A random-field ferromagnet on the Cairo pentagonal lattice, repeating every 24 sites

The infinite Cairo pentagonal lattice has sites (0,0), (4,4) of type A and (1,−3), (−3,−1), (3,1), (−1,3) of type B, repeated with periods (8,0) and (0,8), with metric R² = x² + y². Spins σ = ±1 have H = −Σ J σσ′ − Σ η σ, with bonds on the pairs at R² = 8 and those at 10. The couplings have periods (16,0) and (0,16). A cell's sites are a (1,−3), b (9,−3), c (−3,−1), d (5,−1), e (0,0), f (8,0), g (3,1), h (11,1), i (−1,3), j (7,3), k (4,4), l (12,4), m (1,5), n (9,5), o (−3,7), p (5,7), q (0,8), r (8,8), s (3,9), t (11,9), u (−1,11), v (7,11), w (4,12), x (12,12). Two letters name a bond, which may cross into the next cell. Unless listed, J = 1 and η = 0.

Sample 1: η = −1 on a, h, n; η = 1 on b, j, m, r; η = 2 on i, o; η = −3 on s, t, v; η = 3 on c, q; η = −4 on w.
Sample 2: η = −1 on c, e, f, i, p, t; η = 1 on a, h, n, o; η = −2 on g, s; η = −3 on b, d; η = 3 on l, r, v; η = −4 on q.
Sample 3: η = −1 on a, c, j, o, v; η = 1 on t; η = 2 on b, d, i, n, x; η = −3 on e, k, u; η = 3 on p; η = −4 on f, q.
Sample 4: η = −1 on h, m, n, q; η = 1 on f, u, v; η = −2 on a, b, d, t; η = 2 on j, k, o, p, s, x; η = −3 on i; η = 3 on c, r, w; η = 4 on e.

Bound each sample's ground-state energy per cell, E₀, over all configurations of the infinite lattice.

Per cell, E = −S + 2W, where S is the sum of the strengths |J| and |η|, and W is that sum over the broken (positive) terms. A path of bonds between opposite fields, written [a…b], must break a bond or an end's field. If such paths are weighted so that those through each term add to at most its strength, their total weight is at most W. Those tried here repeat no letter and have at most 6 terms.

Sample 1 has S = 70. Its shortest candidates have 3 terms ([bv], [ch], [jn], [nr], [ot], [qs], [rt], [rv]), and the best weights give W ≥ 6. Breaking bv, ch, jn, ot, qs, r in every cell (a single letter is a field) would pay for these, but gives [auq] no break. Allowing up to 4, 5, 6 terms (26, 70, 178 candidates) gives 8, 11, 12.
The certificate puts weight 1 on [bv], [ch], [jn], [ot], [qs], [rt], [auq], [cxt], [ceaw], [mkps], [iegdw], [olnrv]. So E₀ ≥ −70 + 2·12 = −46.
Setting σ = −1 only on a, n, p, r, s, t, v, w breaks ae, au, bv, dw, jn, kp, ln, ot, qs, tx, h, r, so W = 12 and E₀ = −46. The shortest paths proved 50% of W. A ground state can break terms with spare strength only at zero density, and here these are bf, bx, df, fh, fj, gk, hl, il, im, jk, mq, oq, pr, sw, ux, vw, i, q, s, v, w.

Sample 2 has S = 73. Its shortest candidates have 3 terms ([ae], [bv], [ch], [fh], [il], [oq], [ot], [pr], [rt]), and the best weights give W ≥ 7. Breaking ae, bv, il, pr, h, o, t in every cell would pay for these, but gives [auq] no break. Allowing up to 4, 5 terms (37, 103 candidates) gives 10, 11.
The certificate puts weight 1 on [ae], [bv], [ch], [il], [pr], [rt], [fhl], [loq], [swv], [bfjn], [bxto]. So E₀ ≥ −73 + 2·11 = −51.
Setting σ = +1 only on l, n, r, v breaks bv, hl, il, jn, lo, pr, rt, vw, a, h, o, so W = 11 and E₀ = −51. The shortest paths proved 64% of W.

Sample 3 has S = 76. Its shortest candidates have 3 terms ([bf], [bv], [cx], [df], [ei], [jn], [kp], [ot], [ux]), and the best weights give W ≥ 9. Breaking bf, bv, cx, df, ei, jn, kp, ot, ux in every cell would pay for these, but gives [awd] no break. Allowing up to 4, 5 terms (39, 94 candidates) gives 13, 14.
The certificate puts weight 1 on [bf], [cx], [df], [ei], [jn], [kp], [ux], [dgk], [imk], [nlo], [psq], [prv], [qot], [awvb]. So E₀ ≥ −76 + 2·14 = −48.
Setting σ = +1 only on b, d, n, p, r, s, t, v, w, x breaks aw, bf, cx, df, dg, jn, kp, ln, ot, qs, ux, i, v, so W = 14 and E₀ = −48. The shortest paths proved 64% of W. Strength is spare on ae, au, bx, ce, ch, dw, eg, fh, fj, hl, il, jk, mq, nr, qu, rt, sw, tx, e, f, q, u.

Sample 4 has S = 83. Its shortest candidates have 3 terms ([ae], [au], [aw], [bf], [bv], [bx], [ch], [df], [dw], [ei], [fh], [jn], [km], [nr], [oq], [ot], [qs], [qu], [rt], [tx]), and the best weights give W ≥ 13. Breaking bv, bx, ch, dw, ei, km, a, f, n, q, t in every cell would pay for these, but gives [bfj] no break. Allowing up to 4 terms (60 candidates) gives 15.
The certificate puts weight 1 on [ae], [aw], [bv], [bx], [ch], [dw], [df], [ei], [nr], [ot], [qs], [tx], [imk], [ilo], [mqu]. So E₀ ≥ −83 + 2·15 = −53.
Setting σ = +1 on the whole cell breaks a, b, d, h, i, m, n, q, t, so W = 15 and E₀ = −53. The shortest paths proved 87% of W.

All this took 0.2 s, with the cell's paths already listed.